Seven spin-½ electrons on Haldane's sphere at 2l = 6 with V₀ repulsion, total spin 1/2

N = 7 spin-½ electrons share the 7 orbitals of one Landau level on a sphere, a finite shell with l = 3. That is the value 2l = N − 1 of the ferromagnetic ν = 1 state. With n_m the number of pairs of angular momentum 2l − m (spin triplets for odd m, singlets otherwise), and Haldane's pseudopotentials V_m as coefficients,
H = n₀.
Bound the lowest energy E with total spin S = 1/2.

After allowing for any numerical error, bounds are rounded outwards (lower ones down, upper ones up), and the certificate's constant down. Gaps come from the printed numbers, and the shares of the excess are rounded to sum to 100%.

The 7 numbers n_m ≥ 0 sum to 21, of which S(S + 1)/2 + 3N(N − 2)/8 = 27/2 are triplets. Spread evenly over the pair states they give 3.482, the mean energy of all 784 states with S = S_z = 1/2. The best S = 1/2 vector in 119 occupation states (0.1 s) gives E ≤ 1.162. Gaps to the upper bound are given as shares of the 2.320 gained below that mean.

Minimizing ⟨H⟩ over mean n_m, under conditions that every state obeys, bounds E from below. The rank-k density multipole has the square G_k = 7 + 2 Σ R_k(m) n_m ≥ 0, where the 6j symbol in R_k(m) = 7(−1)^m{3 3 6−m; 3 3 k} makes it a polynomial in x = (6 − m)(7 − m)/24 − 1: R₁ = x, R₂ = (24 x² + x − 8)/15. The spin density gives G′_k = 21 + 2 (Σ_triplet − 3 Σ_singlet) R_k n_m ≥ 0.
The G_k with k ≤ 3 leave the bound at the trivial 0.
With G₁, …, G₄ alone, the minimum 0.071 has n₀ = 1/14, n₁ = 125/12, n₂ = 57/28, n₃ = 37/12, n₄ = 125/28 and n₆ = 13/14, where R₄ ≈ 0.045, −0.258, 0.490, −0.167, −0.500, 1.000 and G₁ = G₂ = G₃ = G₄ = 0.
Each row gives the bound, and the multipole that its minimum violates most (relative to its constant term), both from unrounded n_m.
conditions | E ≥ | gap | worst multipole | time
G_k, k ≤ 3 | 0.000 | 50% | G₄ = −2.1 | <1 ms
G_k, k ≤ 4 | 0.071 | 47% | all ≥ 0 | <1 ms
all G_k, G′_k | 0.071 | 47% | all ≥ 0 | 1 ms

A rounded certificate for the full linear program subtracts
0.299 G₁ + 0.269 G₂ + 0.153 G₃ + 0.046 G₄ − 0.022 (triplets − 27/2)
from H, leaving the constant −5.66600 and pair energies ≥ 0.27215. So E ≥ 21·0.27215 − 5.66600 ≥ 0.049. The best trial state's excess of 1.113 over that sits, by unrounded values, in G₃ (30%), G₁ (27%), G₂ (24%), G₄ (14%) and n₅ (3%), with the other 2% in smaller terms. The unrounded certificate, which isn't printed, proves the stronger 0.071.

For cubic O, O†O + OO† has no three-body part, so it constrains the n_m too. Its positivity for O = a†a†a† (T1: 13 blocks up to 2×2, 20 ms) gives 0.740 (gap 18%). Adding O = a†a†a (T2: 19 blocks up to 7×7, 60 ms) gives 0.829 (gap 14%). In all, 0.829 ≤ E ≤ 1.162, with the lower bound from the run with T2, whose own certificate isn't printed.

The mean n_m at each optimum, and the structure factor from all the unrounded n_m (uncertified):
m | x | spread evenly | linear program | + T1, T2 | best trial
0 | 0.75 | 3.48 | 0.07 | 0.83 | 1.16
1 | 0.25 | 7.07 | 10.42 | 8.90 | 8.56
2 | −0.17 | 2.41 | 2.04 | 2.84 | 3.15
3 | −0.50 | 4.50 | 3.08 | 3.80 | 3.79
4 | −0.75 | 1.34 | 4.46 | 2.88 | 2.58
5 | −0.92 | 1.93 | 0 | 0.80 | 1.14
6 | −1.00 | 0.27 | 0.93 | 0.95 | 0.61
G_k/7 for k = 1, …, 6, linear program: 0, 0, 0, 0, 0.77, 1.65.
+ T1, T2: 0.04, 0.16, 0.20, 0.47, 0.62, 1.28.
Best trial: 0.14, 0.14, 0.31, 0.50, 0.74, 1.08.

The same conditions, spin by spin:
S | E ≥ | E ≤
1/2 | 0.829 | 1.162
3/2 | 0.663 | 0.850
5/2 | 0.386 | 0.465
7/2 | 0.000 | 0.001
So the ground state has S = 7/2.